Intermediate Hamiltonians for a charge with two screening lengths in two dimensions

In the continuum in two dimensions, H = −½∇² + V(r) in atomic units, with V(r) = −(12e^(−r) + 2e^(−10r))/r. Bound the lowest level E with m = 0 and with |m| = 1, by splitting off a solvable Coulomb Hamiltonian H₀ and projecting the rest on N functions. Errors, in brackets, are relative to the binding energy.

Bounds are rounded outwards (lower ones down, upper ones up), and the Sturmians' κ and Z in the safe direction. Errors come from the printed numbers.

Write H = H₀ + W with W > 0. By Cauchy–Schwarz, W ≥ Σ|i⟩(B⁻¹)ᵢⱼ⟨j| for any N functions, where Bᵢⱼ = ⟨i|1/W|j⟩. Bazley takes H₀'s lowest eigenstates, so the levels are bounded below by those of an N×N matrix, but capped at the first level of H₀ that is left out. Ritz's upper bound uses ⟨i|W|j⟩ in place of B⁻¹. Integrals and eigenvalues are enclosed in interval arithmetic, and errors are measured from the middle of a validated node count's interval. The tables give that matrix's lowest eigenvalue, the cap, and the resulting bounds.

For m = 0, −363.247650 < E < −363.247649, and the next level is between −25.122 and −25.121. The base potential −14/r leaves W = 2(7 − 6e^(−r) − e^(−10r))/r. H₀'s levels begin −392, −392/9 and −15.68, and its first two reduced radial functions are √r e^(−28r) and (1 − 56r/3)√r e^(−28r/3). In the first, ⟨1/W⟩ ≈ 0.0349493, whose inverse 28.6129 replaces ⟨W⟩ = 18032/627 ≈ 28.7592. For N = 2, with normalized functions, B ≈ [[0.0349493, −0.00117705], [−0.00117705, 0.0551087]] and B⁻¹ ≈ [[28.6335, 0.611574], [0.611574, 18.1590]].
N | matrix's lowest | cap | lower | Ritz | lower, next level
1 | −363.387 | −392/9 | −363.39 (0.039%) | −363.2408 (0.0019%) | −43.6 (74%)
2 | −363.368 | −15.68 | −363.37 (0.034%) | −363.2426 (0.0014%) | −25.40 (1.1%)
3 | −363.364 | −8 | −363.37 (0.034%) | −363.2429 (0.0013%) | −25.33 (0.83%)
4 | −363.363 | −392/81 | −363.37 (0.034%) | −363.2430 (0.0013%) | −25.31 (0.75%)
6 | −363.362 | −392/169 | −363.37 (0.034%) | −363.2431 (0.0013%) | −25.30 (0.71%)

Bound Coulomb states are not complete, but the Sturmians Sₙ, which are √r e^(−κr) times Laguerre polynomials orthonormal in the weight 1/r, are. With a base −Z/r, they make H₀ + ½κ² diagonal, with entries κ(n + 0.5) − Z for n = 0, 1, …. Projecting W on Sₙ/r then proves E ≥ −½κ² if that diagonal plus B⁻¹ is positive, and no omitted entry is negative. Any Z ≥ 14 keeps W positive, and Z is taken about as large as the omitted entries allow. The Ritz column uses its own κ, at which −½κ² is its result. For N = 1, κ = 26.95398 and Z = 40 give the entries −26.52301 and 0.43097, and B⁻¹ ≈ 26.52301046 lifts the first to 4.6×10⁻⁷. For N = 2, κ = 26.9535789 and Z = 67 give the entries −53.52321055, −26.56963165 and 0.38394725. Then B ≈ [[0.0186820752664, 0.000164616276954], [0.000164616276954, 0.0183883897694]], and the sum [[0.008256043, −0.4792236], [−0.4792236, 27.81680]] has determinant 1.4×10⁻⁶.
N | κ | Z | lower | Sturmian Ritz | time
1 | 26.95398 | 40 | −363.259 (0.0031%) | −362.77 (0.13%) | 40 ms
2 | 26.9535789 | 67 | −363.247708 (0.000016%) | −363.2439 (0.0010%) | 0.3 s
From below, one Sturmian beats the best result with six bound states.

For |m| = 1, −24.013286 < E < −24.013285, and the next level is between −3.5064 and −3.5063. With the base −14/r, H₀'s levels begin −392/9, −15.68 and −8, and its first two reduced radial functions are r^(3/2) e^(−28r/3) and (1 − 56r/15)r^(3/2) e^(−28r/5). In the first, ⟨1/W⟩ ≈ 0.0519692, whose inverse 19.2422 replaces ⟨W⟩ ≈ 19.8290. For N = 2, with normalized functions, B ≈ [[0.0519692, −0.00633591], [−0.00633591, 0.0825108]] and B⁻¹ ≈ [[19.4240, 1.49155], [1.49155, 12.2342]].
N | matrix's lowest | cap | lower | Ritz | lower, next level
1 | −24.313 | −15.68 | −24.32 (1.3%) | −23.72 (1.2%) | −15.7 (348%)
2 | −24.239 | −8 | −24.24 (0.94%) | −23.90 (0.47%) | −8.00 (128%)
3 | −24.217 | −392/81 | −24.22 (0.86%) | −23.930 (0.35%) | −4.84 (38%)
4 | −24.208 | −392/121 | −24.21 (0.82%) | −23.939 (0.31%) | −3.565 (1.7%)
6 | −24.2001 | −392/225 | −24.21 (0.82%) | −23.946 (0.28%) | −3.565 (1.7%)

With Sturmians, the entries are κ(n + 1.5) − Z. For N = 1, κ = 6.959 and Z = 17.3 give the entries −6.8615 and 0.0975, and B⁻¹ ≈ 6.86226 lifts the first to 0.00076. For N = 2, κ = 6.9322 and Z = 24 give the entries −13.6017, −6.6695 and 0.2627. Then B ≈ [[0.07288662, 0.007191245], [0.007191245, 0.06829501]], and the sum [[0.262271, −1.45983], [−1.45983, 8.12657]] has determinant 0.00026.
N | κ | Z | lower | Sturmian Ritz | time
1 | 6.959 | 17.3 | −24.22 (0.86%) | −22.3 (7.1%) | 30 ms
2 | 6.9322 | 24 | −24.028 (0.061%) | −23.86 (0.64%) | 90 ms
3 | 6.93034 | 31 | −24.0149 (0.0067%) | −23.994 (0.080%) | 0.2 s
4 | 6.930154 | 38 | −24.01352 (0.00098%) | −24.0100 (0.014%) | 0.2 s
From below, two Sturmians beat the best result with six bound states.